C₂¹⁰⁺ at a bond length of 0.9, lowest ³Σu⁺ state: a two-sided bound from Temple's inequality, with a James–Coolidge function

Electrons 1 and 2 move around two fixed nuclei on the z axis: A, of charge 6, at z = −0.45, and B, of charge 6, at z = 0.45. Electron 1's distances from them are a₁ and b₁, electron 2's are a₂ and b₂, u is the distance between the electrons, and ∇ acts on the coordinates of both. E is the lowest level that is unchanged by rotations about the axis and by reflections in planes through it, is odd in z, and is antisymmetric in 1 and 2. In atomic units, without the constant Coulomb energy between A and B,
  H = −∇²/2 + V, with V = −6/a₁ − 6/a₂ − 6/b₁ − 6/b₂ + 1/u.
The task is to bound E from both sides, without a basis set. Proved bounds are rounded outwards at each step, starting from unrounded values, and the window comes from the printed bounds.

Use the prolate spheroidal coordinates λ₁ = (a₁ + b₁)/0.9 and μ₁ = (a₁ − b₁)/0.9, let p₁ = λ₁² − μ₁², and likewise for electron 2, so that V = 1/u − 80λ₁/(3p₁) − 80λ₂/(3p₂). The state is a function of λ₁, μ₁, λ₂, μ₂ and u that is antisymmetric in 1 and 2, and odd when μ₁ and μ₂ both change sign. With Δ = ∇²,
  |∇λ₁|² = 400(λ₁² − 1)/(81p₁), |∇μ₁|² = 400(1 − μ₁²)/(81p₁), |∇u|² = 2, Δλ₁ = 800λ₁/(81p₁), Δμ₁ = −800μ₁/(81p₁), Δu = 4/u,
  ∇λ₁·∇u = (λ₁(p₁ − λ₂² − μ₂² + 400u²/81) + 2λ₂μ₁μ₂)/(2up₁),
  ∇μ₁·∇u = −(μ₁(−p₁ − λ₂² − μ₂² + 400u²/81) + 2λ₁λ₂μ₂)/(2up₁),
and likewise with 1 and 2 exchanged. The other products of gradients are 0.

Let E₁ be the next level among states of this form. On these states (H − E)(H − E₁) ≥ 0, as no level lies between. For a trial state with mean ⟨H⟩ < E₁ and variance σ² = ⟨H²⟩ − ⟨H⟩², that gives
  ⟨H⟩ − σ²/(E₁ − ⟨H⟩) ≤ E ≤ ⟨H⟩ (Temple's inequality).
E₁ may be replaced by a proved lower bound that is still above ⟨H⟩, but not by a variational estimate, which is too high. So first bound E₁ from below.

Leaving out the repulsion can only lower each level, and leaves sums of two orbital energies. The two orbitals have opposite angular momenta about the axis, and a larger angular momentum costs more. The lowest such state of this form is 1σg1σu, and every other is at least as high as 1σg2σu, 2σg1σu or 1πu1πg.

To bound the orbital energies from below, let T = (k² − ∇²)/2 for one electron, and let −U be its attraction to the nuclei. By the Birman–Schwinger principle, it has as many levels below −k²/2 as kT⁻¹U has eigenvalues above k. For one nucleus of charge Z, that operator's eigenvalues are Z/n, and its eigenfunctions are the Sturmians of shell n, which are hydrogen-like orbitals that all have the exponent k. Keep the shells n ≤ N on each nucleus, and raise its other eigenvalues to Z/(N + 1). The result is the constant 12/(N + 1) plus an operator of finite rank, whose eigenvalues come from the Sturmians' overlaps, such as (1 + kR) exp(−kR) for two 1s Sturmians a distance R apart. Solving for k, separately for each parity in x, y and z, gives these lower bounds:
  orbital | N = 1 | N = 2 | N = 3
  1σg | −40.59 | −32.22 | −28.63
  2σg | −18.01 | −14.62 | −13.29
  1σu | −40.43 | −31.83 | −27.99
  1πu | −18.01 | −13.15 | −11.68
  2σu | −18.01 | −12.43 | −10.15
  1πg | −18.01 | −11.78 | −9.43
Those for N = 3 were verified in interval arithmetic. They give −38.78 for 1σg2σu, −41.28 for 2σg1σu and −21.11 for 1πu1πg, which proves E₁ ≥ −41.28.

Now take ψ = P exp(−S), with P a polynomial and S = α(λ₁ + λ₂). Then
  Hψ = (WP + ∇S·∇P − ΔP/2) exp(−S), with W = V + ΔS/2 − |∇S|²/2.
If every term of P has a factor 1 + u/2 or u², the term P/u cancels from Hψ, which simplifies the integrals, though a triplet's exact cusp would need 1 + u/4. The variance is the mean square of Hψ/ψ − ⟨H⟩, the deviation of the local energy. The tables of regions show where that is large, but do not steer the search. Each round screens the unused terms in a fixed list of 48, with rough integrals and exponents. It shortlists the three that look best and, at random, up to three that look poorer, optimizes these more accurately, and keeps whichever gives the least σ². From round 4 on, it also keeps the runner-up, not counting near-ties, if that cuts σ² by a further 12% or so. For each state that is kept, P is optimized again after S is rounded. These rounds are only computed, and the last state is then treated rigorously.

Start with S = 3.1(λ₁ + λ₂) and P = (1 + u/2)(μ₁ − μ₂).
Then ⟨H⟩ ≈ −43.0 and σ² ≈ 170. As ⟨H⟩ is not well below −41.28, this gives no useful lower bound yet.

Round 1. Of five regions, which may overlap, these have the largest shares of the variance:
  region | probability | share of σ² | mean deviation there
  an electron within 0.05 of a nucleus | 2% | 42% | −45
  an electron over 0.5 from both nuclei | 20% | 12% | 1
  μ₁μ₂ < −0.4 | 31% | 58% | −10
With the parameters that minimize σ² for each shortlisted term:
  term | its coefficient | ⟨H⟩ | σ²
  u⁴(μ₁ − μ₂) | 9.2 | −46.99 | 60.9
  u³(μ₁³ − μ₂³) | 5.5 | −47.33 | 39.0
  u²(λ₁μ₁³ − λ₂μ₂³) | 5.1 | −46.72 | 50.9
  u²(μ₁³ − μ₂³) | 5.1 | −46.91 | 41.8
  u²(μ₁²μ₂ − μ₁μ₂²) | −13 | −47.60 | 34.6
  u²(λ₁μ₁²μ₂ − λ₂μ₁μ₂²) | −12 | −47.38 | 42.8
Keep u²(μ₁²μ₂ − μ₁μ₂²). Rounded, S = 3.7(λ₁ + λ₂) and P = (1 + u/2)(μ₁ − μ₂) − 10u²(μ₁²μ₂ − μ₁μ₂²).
Then ⟨H⟩ ≈ −47.64 and σ² ≈ 36. Temple's correction is about 36/6.4 ≈ 5.6.

Round 2. Of five regions, which may overlap, these have the largest shares of the variance:
  region | probability | share of σ² | mean deviation there
  an electron within 0.05 of a nucleus | 5% | 18% | −7
  an electron over 0.5 from both nuclei | 8% | 16% | −2
  μ₁μ₂ < −0.4 | 76% | 48% | 0.1
With the parameters that minimize σ² for each shortlisted term:
  term | its coefficient | ⟨H⟩ | σ²
  u²(μ₁³ − μ₂³) | 3.9 | −48.00 | 17.3
  (1 + u/2)(λ₂μ₁²μ₂ − λ₁μ₁μ₂²) | no gain (meaning under about 1%)
  u²(λ₂μ₁³ − λ₁μ₂³) | 2.8 | −47.99 | 18.4
  u³(μ₁³ − μ₂³) | 4.1 | −47.97 | 18.2
Keep u²(μ₁³ − μ₂³). Rounded, S = 3.7(λ₁ + λ₂) and P = (1 + u/2)(μ₁ − μ₂) − 7u²(μ₁²μ₂ − μ₁μ₂²) + 4u²(μ₁³ − μ₂³).
Then ⟨H⟩ ≈ −47.97 and σ² ≈ 18. Temple's correction is about 18/6.7 ≈ 2.7.

Round 3. Of five regions, which may overlap, these have the largest shares of the variance:
  region | probability | share of σ² | mean deviation there
  an electron within 0.05 of a nucleus | 5% | 16% | −2
  an electron over 0.5 from both nuclei | 9% | 17% | −1
  μ₁μ₂ < −0.4 | 72% | 59% | −0.1
With the parameters that minimize σ² for each shortlisted term:
  term | its coefficient | ⟨H⟩ | σ²
  u²(μ₁³μ₂² − μ₁²μ₂³) | 3.6 | −48.06 | 12.7
  u²(μ₁⁴μ₂ − μ₁μ₂⁴) | −3.1 | −48.06 | 12.8
  (1 + u/2)(μ₁⁴μ₂³ − μ₁³μ₂⁴) | −2.2 | −48.09 | 11.0
  (1 + u/2)(μ₁²μ₂ − μ₁μ₂²) | −0.41 | −48.00 | 17.0
  (1 + u/2)(λ₁μ₁³ − λ₂μ₂³) | no gain
Keep (1 + u/2)(μ₁⁴μ₂³ − μ₁³μ₂⁴). Rounded, S = 3.5(λ₁ + λ₂) and P = (1 + u/2)(μ₁ − μ₂ − 2(μ₁⁴μ₂³ − μ₁³μ₂⁴)) − 5u²(μ₁²μ₂ − μ₁μ₂²) + 3u²(μ₁³ − μ₂³).
Then ⟨H⟩ ≈ −48.08 and σ² ≈ 11. Temple's correction is about 11/6.8 ≈ 1.6.

Round 4. Of five regions, which may overlap, these have the largest shares of the variance:
  region | probability | share of σ² | mean deviation there
  an electron within 0.05 of a nucleus | 5% | 7% | −1.0
  an electron over 0.5 from both nuclei | 10% | 18% | 0.2
  μ₁μ₂ < −0.4 | 73% | 42% | within ±0.05
With the parameters that minimize σ² for each shortlisted term:
  term | its coefficient | ⟨H⟩ | σ²
  (1 + u/2)(μ₁²μ₂ − μ₁μ₂²) | −1.1 | −48.11 | 9.54
  (1 + u/2)(λ₁λ₂μ₁ − λ₁λ₂μ₂) | no gain
Two more, within 2% of the best, are left out of the table.
Keep (1 + u/2)(μ₁²μ₂ − μ₁μ₂²). Rounded, S = 3.4(λ₁ + λ₂) and P = (1 + u/2)(μ₁ − μ₂ − 3(μ₁⁴μ₂³ − μ₁³μ₂⁴) − (μ₁²μ₂ − μ₁μ₂²)) − 4u²(μ₁²μ₂ − μ₁μ₂²) + 4u²(μ₁³ − μ₂³).
Then ⟨H⟩ ≈ −48.10 and σ² ≈ 9.8. Temple's correction is about 9.8/6.8 ≈ 1.4.

Round 5. Of five regions, which may overlap, these have the largest shares of the variance:
  region | probability | share of σ² | mean deviation there
  an electron over 0.5 from both nuclei | 11% | 19% | 0.5
  μ₁μ₂ > 0.4 | under 0.5% | 17% | −13
  μ₁μ₂ < −0.4 | 74% | 37% | 0.1
With the parameters that minimize σ² for each shortlisted term:
  term | its coefficient | ⟨H⟩ | σ²
  (1 + u/2)(λ₂μ₁³ − λ₁μ₂³) | 0.99 | −48.17 | 6.35
  (1 + u/2)(λ₁λ₂μ₁³ − λ₁λ₂μ₂³) | 0.94 | −48.17 | 6.68
  (1 + u/2)(μ₁³ − μ₂³) | 1.6 | −48.19 | 5.46
  u²(λ₁μ₁³ − λ₂μ₂³) | −0.86 | −48.11 | 9.33
Keep (1 + u/2)(μ₁³ − μ₂³). Rounded, S = 3.1(λ₁ + λ₂) and P = (1 + u/2)(μ₁ − μ₂ − 6.2(μ₁⁴μ₂³ − μ₁³μ₂⁴) − 3.3(μ₁²μ₂ − μ₁μ₂²) + 1.8(μ₁³ − μ₂³)) − 2u²(μ₁²μ₂ − μ₁μ₂²) + 2u²(μ₁³ − μ₂³).
Then ⟨H⟩ ≈ −48.19 and σ² ≈ 5.7. Temple's correction is about 5.7/6.9 ≈ 0.83.

Round 6. With the parameters that minimize σ² for each shortlisted term:
  term | its coefficient | ⟨H⟩ | σ²
  u²(μ₁ − μ₂) | −0.87 | −48.20 | 4.89
  u²(μ₁⁴μ₂ − μ₁μ₂⁴) | −4.8 | −48.22 | 3.09
  (1 + u/2)(λ₂²μ₁³ − λ₁²μ₂³) | no gain
  (1 + u/2)(λ₁λ₂²μ₁ − λ₁²λ₂μ₂) | no gain
  (1 + u/2)(λ₁μ₁³μ₂² − λ₂μ₁²μ₂³) | 1.6 | −48.20 | 4.83
  u²(λ₁λ₂μ₁ − λ₁λ₂μ₂) | −0.20 | −48.20 | 5.29
The table's best two together give σ² ≈ 2.07.
Keep u²(μ₁⁴μ₂ − μ₁μ₂⁴) and (1 + u/2)(λ₁μ₁³μ₂² − λ₂μ₁²μ₂³). Rounded, S = 3.1(λ₁ + λ₂) and P = (1 + u/2)(μ₁ − μ₂ − 3(μ₁⁴μ₂³ − μ₁³μ₂⁴) − 3.5(μ₁²μ₂ − μ₁μ₂²) + 1.5(μ₁³ − μ₂³) + 2(λ₁μ₁³μ₂² − λ₂μ₁²μ₂³)) + 3u²(μ₁²μ₂ − μ₁μ₂²) + 0.9u²(μ₁³ − μ₂³) − 5u²(μ₁⁴μ₂ − μ₁μ₂⁴).
Then ⟨H⟩ ≈ −48.24 and σ² ≈ 2.1. Temple's correction is about 2.1/7.0 ≈ 0.30.

Round 7. Of five regions, which may overlap, these have the largest shares of the variance:
  region | probability | share of σ² | mean deviation there
  an electron within 0.05 of a nucleus | 5% | 19% | −0.4
  an electron over 0.5 from both nuclei | 10% | 29% | 0.1
  μ₁μ₂ < −0.4 | 74% | 44% | within ±0.05
With the parameters that minimize σ² for each shortlisted term:
  term | its coefficient | ⟨H⟩ | σ²
  (1 + u/2)(λ₂μ₁³ − λ₁μ₂³) | no gain
  (1 + u/2)(λ₁²λ₂μ₁ − λ₁λ₂²μ₂) | 0.25 | −48.24 | 1.56
  (1 + u/2)(λ₁λ₂²μ₁ − λ₁²λ₂μ₂) | 0.20 | −48.24 | 1.73
  (1 + u/2)(λ₂³μ₁ − λ₁³μ₂) | 0.032 | −48.24 | 2.03
  (1 + u/2)(λ₁λ₂μ₁ − λ₁λ₂μ₂) | 0.95 | −48.25 | 1.51
Keep (1 + u/2)(λ₁λ₂μ₁ − λ₁λ₂μ₂). Rounded, S = 3.2(λ₁ + λ₂) and P = (1 + u/2)(μ₁ − μ₂ − 6(μ₁⁴μ₂³ − μ₁³μ₂⁴) − 9(μ₁²μ₂ − μ₁μ₂²) + 4(μ₁³ − μ₂³) + 5.3(λ₁μ₁³μ₂² − λ₂μ₁²μ₂³) + 1.1(λ₁λ₂μ₁ − λ₁λ₂μ₂)) + 8u²(μ₁²μ₂ − μ₁μ₂²) + 1.5u²(μ₁³ − μ₂³) − 15u²(μ₁⁴μ₂ − μ₁μ₂⁴).
Then ⟨H⟩ ≈ −48.24 and σ² ≈ 1.6. Temple's correction is about 1.6/7.0 ≈ 0.23.

Round 8. With the parameters that minimize σ² for each shortlisted term:
  term | its coefficient | ⟨H⟩ | σ²
  (1 + u/2)(λ₁λ₂μ₁²μ₂ − λ₁λ₂μ₁μ₂²) | −2.3 | −48.25 | 1.30
  u³(μ₁ − μ₂) | −2.8 | −48.25 | 1.35
  (1 + u/2)(λ₁²μ₁³ − λ₂²μ₂³) | no gain
  (1 + u/2)(λ₂μ₁³μ₂² − λ₁μ₁²μ₂³) | 0.75 | −48.25 | 1.48
  u²(μ₁ − μ₂) | −4.1 | −48.25 | 1.25
  (1 + u/2)(λ₁λ₂²μ₁ − λ₁²λ₂μ₂) | −0.25 | −48.25 | 1.49
The table's best two together give σ² ≈ 1.03.
Keep u²(μ₁ − μ₂) and (1 + u/2)(λ₁λ₂μ₁²μ₂ − λ₁λ₂μ₁μ₂²). Rounded, S = 3.3(λ₁ + λ₂) and P = (1 + u/2)(μ₁ − μ₂ − 10(μ₁⁴μ₂³ − μ₁³μ₂⁴) − 12(μ₁²μ₂ − μ₁μ₂²) + 6.5(μ₁³ − μ₂³) + 10(λ₁μ₁³μ₂² − λ₂μ₁²μ₂³) + 3.2(λ₁λ₂μ₁ − λ₁λ₂μ₂) − 4.8(λ₁λ₂μ₁²μ₂ − λ₁λ₂μ₁μ₂²)) + 16u²(μ₁²μ₂ − μ₁μ₂²) + 6u²(μ₁³ − μ₂³) − 25u²(μ₁⁴μ₂ − μ₁μ₂⁴) − 5u²(μ₁ − μ₂).
Then ⟨H⟩ ≈ −48.25 and σ² ≈ 1.1. Temple's correction is about 1.1/7.0 ≈ 0.16.

Round 9. Of five regions, which may overlap, these have the largest shares of the variance:
  region | probability | share of σ² | mean deviation there
  an electron within 0.05 of a nucleus | 5% | 18% | −0.5
  an electron over 0.5 from both nuclei | 10% | 29% | 0.1
  μ₁μ₂ < −0.4 | 73% | 35% | within ±0.05
With the parameters that minimize σ² for each shortlisted term:
  term | its coefficient | ⟨H⟩ | σ²
  u²(λ₂μ₁ − λ₁μ₂) | no gain
  u³(λ₂μ₁ − λ₁μ₂) | no gain
  (1 + u/2)(λ₂μ₁³μ₂² − λ₁μ₁²μ₂³) | 2.2 | −48.255 | 0.948
  (1 + u/2)(λ₁³μ₁ − λ₂³μ₂) | 0.16 | −48.256 | 0.973
One more, within 2% of the best, is left out of the table.
Keep (1 + u/2)(λ₂μ₁³μ₂² − λ₁μ₁²μ₂³). Rounded, S = 3.3(λ₁ + λ₂) and P = (1 + u/2)(μ₁ − μ₂ − 10(μ₁⁴μ₂³ − μ₁³μ₂⁴) − 10(μ₁²μ₂ − μ₁μ₂²) + 5.7(μ₁³ − μ₂³) + 8(λ₁μ₁³μ₂² − λ₂μ₁²μ₂³) + 2.9(λ₁λ₂μ₁ − λ₁λ₂μ₂) − 5(λ₁λ₂μ₁²μ₂ − λ₁λ₂μ₁μ₂²) + 2(λ₂μ₁³μ₂² − λ₁μ₁²μ₂³)) + 17u²(μ₁²μ₂ − μ₁μ₂²) + 6u²(μ₁³ − μ₂³) − 23u²(μ₁⁴μ₂ − μ₁μ₂⁴) − 4u²(μ₁ − μ₂).
Then ⟨H⟩ ≈ −48.254 and σ² ≈ 0.98. Temple's correction is about 0.98/7.0 ≈ 0.14.

Round 10. With the parameters that minimize σ² for each shortlisted term:
  term | its coefficient | ⟨H⟩ | σ²
  (1 + u/2)(λ₂μ₁ − λ₁μ₂) | −0.47 | −48.256 | 0.922
  (1 + u/2)(λ₂²μ₁ − λ₁²μ₂) | −0.23 | −48.256 | 0.928
  (1 + u/2)(λ₂²μ₁²μ₂ − λ₁²μ₁μ₂²) | −2.2 | −48.256 | 0.852
Two more, within 2% of the best, are left out of the table.
Keep (1 + u/2)(λ₂²μ₁²μ₂ − λ₁²μ₁μ₂²). Rounded, S = 3.3(λ₁ + λ₂) and P = (1 + u/2)(μ₁ − μ₂ − 11(μ₁⁴μ₂³ − μ₁³μ₂⁴) − 11(μ₁²μ₂ − μ₁μ₂²) + 6.4(μ₁³ − μ₂³) + 7(λ₁μ₁³μ₂² − λ₂μ₁²μ₂³) + 3.3(λ₁λ₂μ₁ − λ₁λ₂μ₂) − 5(λ₁λ₂μ₁²μ₂ − λ₁λ₂μ₁μ₂²) + 4.4(λ₂μ₁³μ₂² − λ₁μ₁²μ₂³) − 1.7(λ₂²μ₁²μ₂ − λ₁²μ₁μ₂²)) + 20u²(μ₁²μ₂ − μ₁μ₂²) + 7u²(μ₁³ − μ₂³) − 25u²(μ₁⁴μ₂ − μ₁μ₂⁴) − 5u²(μ₁ − μ₂).
Then ⟨H⟩ ≈ −48.256 and σ² ≈ 0.88. Temple's correction is about 0.88/7.0 ≈ 0.13.
One more round still finds a gain, but only 10 rounds were planned, so stop here.

For the last state kept, Neumann's expansion of 1/u reduces the integrals to one dimension, where they were enclosed in interval arithmetic. One term of (Hψ)² has a factor 1/u², which that expansion can't treat. It is the square of a vector's component along the line between the electrons, and where they are close it was bounded by the whole vector's square, which adds a little to the variance. The result is ⟨H⟩ ≈ −48.2564 and σ² ≤ 0.882. Temple's correction is at most 0.882/6.97 ≤ 0.127, which proves −48.384 ≤ E ≤ −48.256, a window of 0.13.